Weighted clusters for the spin-1/2 Heisenberg model on the fluorite net

Spins 1/2 sit on the infinite fluorite net (eight- and four-coordinated sites). Its 3D cell has three sites (A, B1, B2), and B1(1,0,0) is B1 shifted by (1,0,0) cells. Each cell's eight bonds are equivalent, with J = 1: A–B1, A–B1(1,0,0), A–B1(0,1,0), A–B1(0,0,−1), A–B2, A–B2(0,1,0), A–B2(−1,1,0), A–B2(0,1,1).
H = Σ J Sᵢ·Sⱼ counts each bond once, with ħ = 1. Bound the ground-state energy per site, e.

Bounds are rounded outwards (lower ones down, upper ones up), and a tiny safety margin can shift even round values. Gaps and percentages come from the printed numbers.

Let c be the mean of ⟨S·S⟩ over the bonds. Then e = (8/3)c. Adding angular momenta shows 8c ≥ −5/2 on an eight-arm star. Multiplying by 1/3 gives e ≥ −0.8334.

Any state bounds e from above. These repeat a unit along the given cell vectors, perhaps with commuting or disjoint gates on top, so that interval arithmetic can evaluate them on the infinite lattice.
optimized unit | repeated by | e ≤
three unentangled spins | (1,0,0) (0,1,0) (0,0,1) | −0.6666
three spins with 8 commuting gates exp(−iθSᶻSᶻ), one a bond, in local axes | (1,0,0) (0,1,0) (0,0,1) | −0.7866
one 15-site cluster | (1,0,2) (1,−1,−1) (0,2,1) | −0.7388
one 15-site cluster joined by three 4-site and one 3-site gate | (1,0,2) (1,−1,−1) (0,2,1) | −0.7773

For Anderson's cluster bound, spread one cell's total coupling, 8 for c, over the matching terms in a cluster, to make an operator W. Averaged over its symmetry copies, ⟨W⟩ = 3e in the ground state, so e ≥ λ/3 for its lowest eigenvalue λ. The weights can be tuned, and other terms added with weights that cancel over equivalent places, since neither changes that average. These are six of 45 clusters tried with tuned weights, each the best trade-off of bound and simplicity in its size range, except IV, picked as a weaker contrast:
I, B1 with its four neighbours: B1, A, A(−1,0,0), A(0,−1,0), A(0,0,1)
II, A with seven of its eight neighbours: A, B1, B1(1,0,0), B1(0,1,0), B1(0,0,−1), B2, B2(−1,1,0), B2(0,1,1)
III, A with its eight neighbours: A, B1, B2, B1(1,0,0), B1(0,1,0), B1(0,0,−1), B2(0,1,0), B2(−1,1,0), B2(0,1,1)
IV, B1 with its four neighbours and six further sites: B1, A, A(−1,0,0), A(0,−1,0), A(0,0,1), B2, B2(−1,0,0), B2(0,0,1), B2(−1,1,0), B2(0,1,1), B2(−1,1,1)
V, A with its eight neighbours and three further sites: A, B1, B2(0,1,0), B1(1,0,0), B1(0,1,0), B1(0,0,−1), B2, B2(−1,1,0), B2(0,1,1), A(−1,0,0), A(0,−1,0), A(0,0,1)
VI, a square with twelve of its 16 neighbours: A, B1, A(0,−1,0), B2, B1(0,1,0), B1(0,−1,0), B2(0,1,0), B2(0,−1,0), B1(1,0,0), B1(0,0,−1), B2(−1,0,0), B2(0,0,1), B1(1,−1,0), B1(0,−1,−1), B2(−1,1,0), B2(0,1,1)

The table has certified lower bounds on e, with the number of free weights in brackets. The gap is from a row's best bound to the best trial state's energy, relative to that energy's magnitude, 0.7866.
cluster | sites | bonds | equal weights | tuned weights | added pair terms | added four-site terms | gap | seconds
I | 5 | 4 | −1.0001 | none free | none free | none free | 27% | <0.1
II | 8 | 7 | −0.8572 | −0.8572 (2) | −0.8572 (5) | −0.8572 (31) | 9.0% | 0.2
III | 9 | 8 | −0.8334 | none free | none free | none free | 5.9% | <0.1
IV | 11 | 16 | −0.9622 | −0.9516 (1) | none free | none free | 21% | 0.1
V | 12 | 14 | −0.9608 | −0.8334 (5) | −0.8334 (14) | −0.8334 (157) | 5.9% | 2
VI | 16 | 16 | −0.8303 | −0.8298 (2) | −0.8192 (12) | not run | 4.1% | 9
On VI, tuned weights close 1.1% of the gap from −0.8303 and added pair terms 24%. The 9 sites of III beat the 11 of IV by 0.1182.

Number the sites of III from 1 to 9. Equal weights put 1 for c on 1–2, 1–3, 1–4, 1–5, 1–6, 1–7, 1–8, 1–9. For total Sᶻ = 3/2, 5/2, 7/2, 9/2, W's lowest levels are −2.5000, −2.5000, −2.5000, 2.0000, and no other sector goes below the least of them. Interval Cholesky factorization proves W ≥ −2.5001, so e ≥ −0.8334.

The best lower bound is the table's entry for VI with added pair terms, whose certificate isn't printed. So −0.8192 ≤ e ≤ −0.7866, which is 0.1200 to 0.1526 below the unentangled state's −0.6666. Quantum Monte Carlo on 1536 sites at temperature 1/40 gives an uncertified −0.7978 ± 0.0001, 66% of the way from the lower bound to the upper.